Grand potential of free fermions on a three-dimensional net with coordination 2, 4 and 6 at T = 1/4

The infinite net has sites A, B, C and D in each cell (r₁,r₂,r₃). The bonds are A–B, A–C, A–C(0,1,0), A–D, A–D(−1,0,0), A–D(0,0,−1), B–C, C–D and their translates, where a bare letter means cell 0. Spinless fermions hop with the one-particle matrix h, whose elements are −1 on every bond, at zero chemical potential. With Boltzmann's constant 1, bound W = −T ln 2 − Ω, where Ω is the grand potential per site.

Bounds are rounded outwards (lower ones down, upper ones up), and the gaps between them come from the printed numbers.

Over h's eigenvalues ε, Ω = ⟨ε⟩/2 − T⟨ln 2cosh(ε/2T)⟩. So W is the mean of g(x) = (1/4) ln cosh(2√x) over the spectrum of x = h². As a sum of T ln(1 + x/ν²) over Matsubara frequencies ν, g has derivatives of alternating sign. The absolute entries of h map the site weights (3, 1, 2, 3) to (14, 5, 10, 11), at most 5 times as much, so x ≤ 25.

Summing the squares in a row of hᵏ gives the diagonal of h²ᵏ.
At A, h²: 6×1² = 6; h⁴: 6² + 2² + 14×1² = 54; h⁶: 10² + 4×9² + 8² + 4² + 7×2² + 40×1² = 572; h⁸: 54² + 24² + 4×16² + 3×15² + 2×14² + 4×13² + 11² + 8² + 2×6² + 4² + 10×3² + 42×2² + 28×1² = 6818.
At B, h²: 2×1² = 2; h⁴: 2×2² + 6×1² = 14; h⁶: 8² + 6² + 4×2² + 18×1² = 134; h⁸: 18² + 14² + 2×13² + 4×11² + 4×3² + 23×2² + 28×1² = 1498.
At C, h²: 4×1² = 4; h⁴: 4² + 2² + 12×1² = 32; h⁶: 2×9² + 8² + 6² + 4² + 4×2² + 32×1² = 326; h⁸: 32² + 24² + 15² + 4×13² + 6×12² + 11² + 8² + 5×4² + 8×3² + 22×2² + 46×1² = 3836.
At D, h²: 4×1² = 4; h⁴: 4² + 2² + 16×1² = 36; h⁶: 10² + 2×9² + 8² + 7×2² + 34×1² = 388; h⁸: 36² + 18² + 2×15² + 4×14² + 4×13² + 4×12² + 2×11² + 2×6² + 2×4² + 8×3² + 29×2² + 48×1² = 4688.

For k = 0, 1, …, the moments mₖ = ⟨xᵏ⟩ begin 1, 4, 34, 355, 4210, 54874, 768745, 11380317. The means of (25 − x)xᵏ begin 21, 66, 495, 4665, 50376, 603105.

A Gauss, Radau or Lobatto rule replaces the spectrum by a few weighted nodes with the same moments up to order K, fixing none, one or both ends of x's range as nodes. The others are the roots of a polynomial that is orthogonal under the weight which vanishes at those ends. The rule integrates a Hermite interpolant of g, whose remainder has one sign, so rules with a node at 0 give lower bounds and the others upper bounds.
K = 1: Lobatto gives (21/25) g(0) + (4/25) g(25), so W ≥ 0.372.
   Gauss gives g(4), so W ≤ 0.827.
K = 2: Radau gives (9/17) g(0) + (8/17) g(17/2), so W ≥ 0.604.
   Radau gives (49/51) g(22/7) + (2/51) g(25) ≈ 0.6854 + 0.0912, so W ≤ 0.777.
K = 3: Lobatto gives (61/125) g(0) + (88/175) g(15/2) + (8/875) g(25) ≈ 0 + 0.601 + 0.021, so W ≥ 0.622.
   Gauss, from the roots of 6x² − 73x + 88, gives 0.7204 g((73 − √3217)/12) + 0.2796 g((73 + √3217)/12) ≈ 0.2964 + 0.4112, so W ≤ 0.708.
K = 4: Radau, from the roots of 88x² − 1590x + 5705, gives 0.4096 g(0) + 0.4579 g(4.937) + 0.1325 g(13.13) ≈ 0 + 0.429 + 0.217, so W ≥ 0.646.
   Radau, from the roots of 671x² − 7255x + 6985, gives 0.6677 g(1.068) + 0.32915 g(9.7439) + 0.003180 g(25) ≈ 0.2320 + 0.4567 + 0.0074, so W ≤ 0.697.
K = 5: Lobatto, from the roots of 6985x² − 112849x + 352655, gives 0.3874 g(0) + 0.4317 g(4.235) + 0.1798 g(11.92) + 0.001127 g(25) ≈ 0 + 0.369 + 0.279 + 0.003, so W ≥ 0.651.
   Gauss, from the roots of 779x³ − 17718x² + 94824x − 53429, gives 0.5663 g(0.6372) + 0.3682 g(7.240) + 0.06546 g(14.87) ≈ 0.134 + 0.432 + 0.115, so W ≤ 0.681.
K = 6: Radau, from the roots of 53429x³ − 1472650x² + 11154984x − 20353699, gives 0.3359 g(0) + 0.34920 g(2.6816) + 0.27726 g(8.876) + 0.037657 g(16.01) ≈ 0 + 0.2255 + 0.3650 + 0.0688, so W ≥ 0.659.
   Radau, from the roots of 142304x³ − 2991275x² + 14669059x − 7205949, gives 0.5425 g(0.5517) + 0.3658 g(6.636) + 0.09135 g(13.83) + 0.0003993 g(25) ≈ 0.114 + 0.408 + 0.154 + 0.001, so W ≤ 0.677.

Gaps are relative to the last row's midpoint, W ≈ 0.668, and some odd K are skipped.
K | W ≥ | W ≤ | gap/W
6 | 0.659 | 0.677 | 2.7%
7 | 0.661 | 0.673 | 1.8%
8 | 0.6644 | 0.6712 | 1.0%
10 | 0.6665 | 0.6693 | 0.42%
12 | 0.6672 | 0.6684 | 0.18%
14 | 0.66748 | 0.66800 | 0.078%
These rules and 14 exact moments took 0.5 s. The high-temperature series begins 2 − 34/3 + 1136/9 − 114512/63 ≈ −1701, with growing terms. At K = 8, knowing only x ≤ 50 gives W ≤ 0.6717, and having no ceiling W ≤ 0.6721, which multiply the gap by 1.1 and 1.1.

The derivatives of ½√x tanh(√x/2T) and of √x alternate too. At K = 14, the first gives the energy −0.8000 ≤ ⟨H − μN⟩ ≤ −0.7971 per site, hence for the entropy s = (⟨H − μN⟩ − Ω)/T, 0.163 ≤ s ≤ 0.177. The second gives −0.826 ≤ Ω ≤ −0.806 at T = 0.